From DQ towards DQG, one inequality at a time: singlet BSi⁺ at 2.4 Å, (6e, 8o)

The bond is stretched from 1.96 to 2.4 Å. H is the Coulomb Hamiltonian of 6 electrons in the 8 natural orbitals of a ¹A₁ CASSCF/cc-pVTZ solution, with 6 inner orbitals (4 a₁, 1 b₁, 1 b₂) kept full. This finite model is defined by its integrals in double precision, and its lower bounds say nothing about the continuum.

Orbitals (C2v labels; main atomic weights):
1 (a₁): σ; Si 3s 35%, Si 3p 25%, B 2p 24%
2 (a₁): σ on Si; Si 3s 57%, Si 3p 28%
3 (a₁): σ on B; B 2s 67%, B 2p 21%
4 (b₁), 5 (b₂): B 2pπ
6 (b₁), 7 (b₂): Si 3pπ
8 (a₁): σ*; B 2p 52%, Si 3p 34%

The determinant Φ with occupations |22200000⟩ lies at −313.1267 hartree. E is H's lowest singlet eigenvalue, in millihartree (mEh) from there, and −E will be called the correlation energy. Starting from the DQ lower bound, how much does each short violated inequality of type G buy?

Energy bounds are rounded outwards (lower ones down, upper ones up). The gaps and percentages that follow come from the printed numbers.

⟨H⟩ is linear in the one- and two-electron density matrices (the moments), so its minimum under conditions that every state obeys is a lower bound, here certified in interval arithmetic. The minimizing moments are called the optimum. With annihilators a, occupations n = a†a and their total N, ⟨B†B⟩ ≥ 0 for any linear combination B of monomials aa (D), a†a† (Q) or a†a (G). The moments are spin-invariant, and obey the sum rules ⟨X(N − 6)⟩ = ⟨XS_z⟩ = 0 for X = 1 or a†a.

Full CI (328 ¹A₁ functions) gives a state Ψ with the leading weights |22200000⟩ 0.841, |22020000⟩ 0.031, |22002000⟩ 0.031, |20200200⟩ 0.017, |20200020⟩ 0.017, |02200002⟩ 0.0066 and occupations 1.971, 1.879, 1.816, 0.085, 0.085, 0.059, 0.059, 0.046. Ψ proves E ≤ −99.26 and is numerically exact, so a lower bound's gap to that is its own slack. DQ gives E ≥ −879.8, a gap of 786% of the correlation energy, and DQG gives E ≥ −109.82 (11%, in 0.2 s). Each step below finds a few monomials that expose a violation in the last optimum, imposes the condition on all their combinations (a small block of its matrix), and minimizes again. Progress is given as a share of the way from DQ to DQG. Moments are uncertified, and those of the DQ optimum include the occupations 1.192, 1.259, 0.826, 0.588, 0.588, 0.586, 0.586, 0.376.

Step 1. The optimum violates G on orbitals 5 [B 2pπ] and 7 [Si 3pπ]. For B = a†₅↑a₇↓, B†B = (1−n₅↑)n₇↓ = n₇↓ − n₅↑n₇↓ has the mean 0.025 in Ψ, but −0.458 in that optimum. Then E ≥ −867.5, up by 12.3, and 1.6% of the way.

Step 2. The optimum violates G on orbitals 4 [B 2pπ] and 6 [Si 3pπ]. For B = a†₄↑a₆↓, B†B = (1−n₄↑)n₆↓ = n₆↓ − n₄↑n₆↓ has the mean 0.025 in Ψ, but −0.426 in that optimum. Then E ≥ −861.0, up by 6.5, and 2.4% of the way.

Step 3. The optimum violates G on orbitals 4, 5 [B 2pπ] and 6, 7 [Si 3pπ]. Take B₁ = a†₇↑a₄↓ and B₂ = a†₆↑a₅↓.
rounded mean of | Ψ | after step 2
B₁†B₁ = n₄↓(1−n₇↑) = n₄↓ − n₄↓n₇↑ | 0.041 | −0.061
B₂†B₂ = n₅↓(1−n₆↑) = n₅↓ − n₅↓n₆↑ | 0.041 | −0.061
B₁†B₂ = a†₄↓a₇↑a†₆↑a₅↓ = −a†₄↓a†₆↑a₇↑a₅↓ | −0.003 | −0.294
The last column's −0.061 for B₁ is already impossible, and the cross term makes it worse. For B = B₁ + B₂, ⟨B†B⟩ = −0.061 − 0.061 − 2×0.294 = −0.710, against 0.076 in Ψ. Then E ≥ −855.0, up by 6.0, and 3.2% of the way.

Step 4. The optimum violates G on orbitals 5 [B 2pπ] and 7 [Si 3pπ]. For B = a†₇↑a₅↑, B†B = n₅↑(1−n₇↑) = n₅↑ − n₅↑n₇↑ has the mean 0.041 in Ψ, but −0.172 in that optimum. Then E ≥ −854.2, up by 0.8, and 3.3% of the way.

Step 5. The optimum violates G on orbitals 1 [σ], 2 [σ on Si] and 3 [σ on B]. Take B₁ = a†₃↑a₁↑ and B₂ = a†₂↑a₁↑.
rounded mean of | Ψ | after step 4
B₁†B₁ = n₁↑(1−n₃↑) = n₁↑ − n₁↑n₃↑ | 0.090 | 0.317
B₂†B₂ = n₁↑(1−n₂↑) = n₁↑ − n₁↑n₂↑ | 0.060 | −0.102
B₁†B₂ = −n₁↑a†₂↑a₃↑ | 0.000 | 0.428
The last column's −0.102 for B₂ is already impossible, and the cross term makes it worse. For B = B₁ − B₂, ⟨B†B⟩ = 0.317 − 0.102 − 2×0.428 = −0.641, against 0.150 in Ψ. Then E ≥ −843.7, up by 10.5, and 4.7% of the way.

Step 6. The optimum violates G on orbitals 1 [σ], 3 [σ on B] and 8 [σ*]. Take B₁ = a†₃↑a₈↓ and B₂ = a†₃↑a₁↓.
rounded mean of | Ψ | after step 5
B₁†B₁ = (1−n₃↑)n₈↓ = n₈↓ − n₃↑n₈↓ | 0.010 | 0.071
B₂†B₂ = n₁↓(1−n₃↑) = n₁↓ − n₁↓n₃↑ | 0.087 | 0.017
B₁†B₂ = (1 − n₃↑)a†₈↓a₁↓ | −0.001 | 0.249
In the last column the cross term's size exceeds the Cauchy–Schwarz limit √(0.071×0.017) = 0.035. For B = B₁ − B₂, ⟨B†B⟩ = 0.071 + 0.017 − 2×0.249 = −0.410, against 0.099 in Ψ. Then E ≥ −837.6, up by 6.1, and 5.5% of the way.

Step 7. The optimum violates G on orbitals 2 [σ on Si], 3 [σ on B], 5 [B 2pπ] and 7 [Si 3pπ]. Take B₁ = a†₂↑a₃↓ and B₂ = a†₇↑a₅↓.
rounded mean of | Ψ | after step 6
B₁†B₁ = (1−n₂↑)n₃↓ = n₃↓ − n₂↑n₃↓ | 0.043 | 0.229
B₂†B₂ = n₅↓(1−n₇↑) = n₅↓ − n₅↓n₇↑ | 0.038 | −0.015
B₁†B₂ = a†₃↓a₂↑a†₇↑a₅↓ = a†₃↓a†₇↑a₅↓a₂↑ | 0.000 | −0.247
The last column's −0.015 for B₂ is already impossible, and the cross term makes it worse. For B = B₁ + B₂, ⟨B†B⟩ = 0.229 − 0.015 − 2×0.247 = −0.280, against 0.081 in Ψ. Then E ≥ −836.5, up by 1.1, and 5.6% of the way.

Step 8. The optimum violates G on orbitals 2 [σ on Si], 3 [σ on B], 4 [B 2pπ] and 6 [Si 3pπ]. Take B₁ = a†₂↑a₃↓ and B₂ = a†₆↑a₄↓.
rounded mean of | Ψ | after step 7
B₁†B₁ = (1−n₂↑)n₃↓ = n₃↓ − n₂↑n₃↓ | 0.043 | 0.223
B₂†B₂ = n₄↓(1−n₆↑) = n₄↓ − n₄↓n₆↑ | 0.038 | −0.016
B₁†B₂ = a†₃↓a₂↑a†₆↑a₄↓ = a†₃↓a†₆↑a₄↓a₂↑ | 0.000 | −0.339
The last column's −0.016 for B₂ is already impossible, and the cross term makes it worse. For B = B₁ + B₂, ⟨B†B⟩ = 0.223 − 0.016 − 2×0.339 = −0.471, against 0.081 in Ψ. Then E ≥ −833.3, up by 3.2, and 6.0% of the way.

Step 9. The optimum violates G on orbitals 1 [σ], 3 [σ on B], 4 [B 2pπ] and 6 [Si 3pπ]. Take B₁ = a†₆↑a₄↓ and B₂ = a†₁↑a₃↓.
rounded mean of | Ψ | after step 8
B₁†B₁ = n₄↓(1−n₆↑) = n₄↓ − n₄↓n₆↑ | 0.038 | 0.026
B₂†B₂ = (1−n₁↑)n₃↓ = n₃↓ − n₁↑n₃↓ | 0.010 | 0.013
B₁†B₂ = a†₄↓a₆↑a†₁↑a₃↓ = a†₁↑a†₄↓a₆↑a₃↓ | −0.001 | 0.141
In the last column the cross term's size exceeds the Cauchy–Schwarz limit √(0.026×0.013) = 0.018. For B = B₁ − B₂, ⟨B†B⟩ = 0.026 + 0.013 − 2×0.141 = −0.243, against 0.050 in Ψ. Then E ≥ −833.1, up by 0.2, and 6.1% of the way.

Step 10. The optimum violates G on orbitals 1 [σ], 3 [σ on B], 5 [B 2pπ] and 7 [Si 3pπ]. Take B₁ = a†₇↑a₅↓ and B₂ = a†₁↑a₃↓.
rounded mean of | Ψ | after step 9
B₁†B₁ = n₅↓(1−n₇↑) = n₅↓ − n₅↓n₇↑ | 0.038 | 0.029
B₂†B₂ = (1−n₁↑)n₃↓ = n₃↓ − n₁↑n₃↓ | 0.010 | 0.016
B₁†B₂ = a†₅↓a₇↑a†₁↑a₃↓ = a†₁↑a†₅↓a₇↑a₃↓ | −0.001 | 0.249
In the last column the cross term's size exceeds the Cauchy–Schwarz limit √(0.029×0.016) = 0.022. For B = B₁ − B₂, ⟨B†B⟩ = 0.029 + 0.016 − 2×0.249 = −0.453, against 0.050 in Ψ. Then E ≥ −830.6, up by 2.5, and 6.4% of the way.

Some later steps, taken in the same way:
step | type | the block's lowest eigenvalue | E ≥ | of the way | gap over −E
15 | G | −0.16 | −822.2 | 7.5% | 728%
20 | G | −0.088 | −816.1 | 8.3% | 722%
30 | G | −0.075 | −803.9 | 9.9% | 710%
40 | G | −0.049 | −794.1 | 11% | 700%

At step 10, withdrawing the block of step 1, 2, 3, 4, 5, 6, 7, 8, 9 or 10 would cost under 0.1, under 0.1, 0.5, under 0.1, 12.5, 3.8, 3.1, 3.1, 2.5 or 2.5 mEh. After step 40, the whole matrix still has an eigenvalue of −1.3 in G.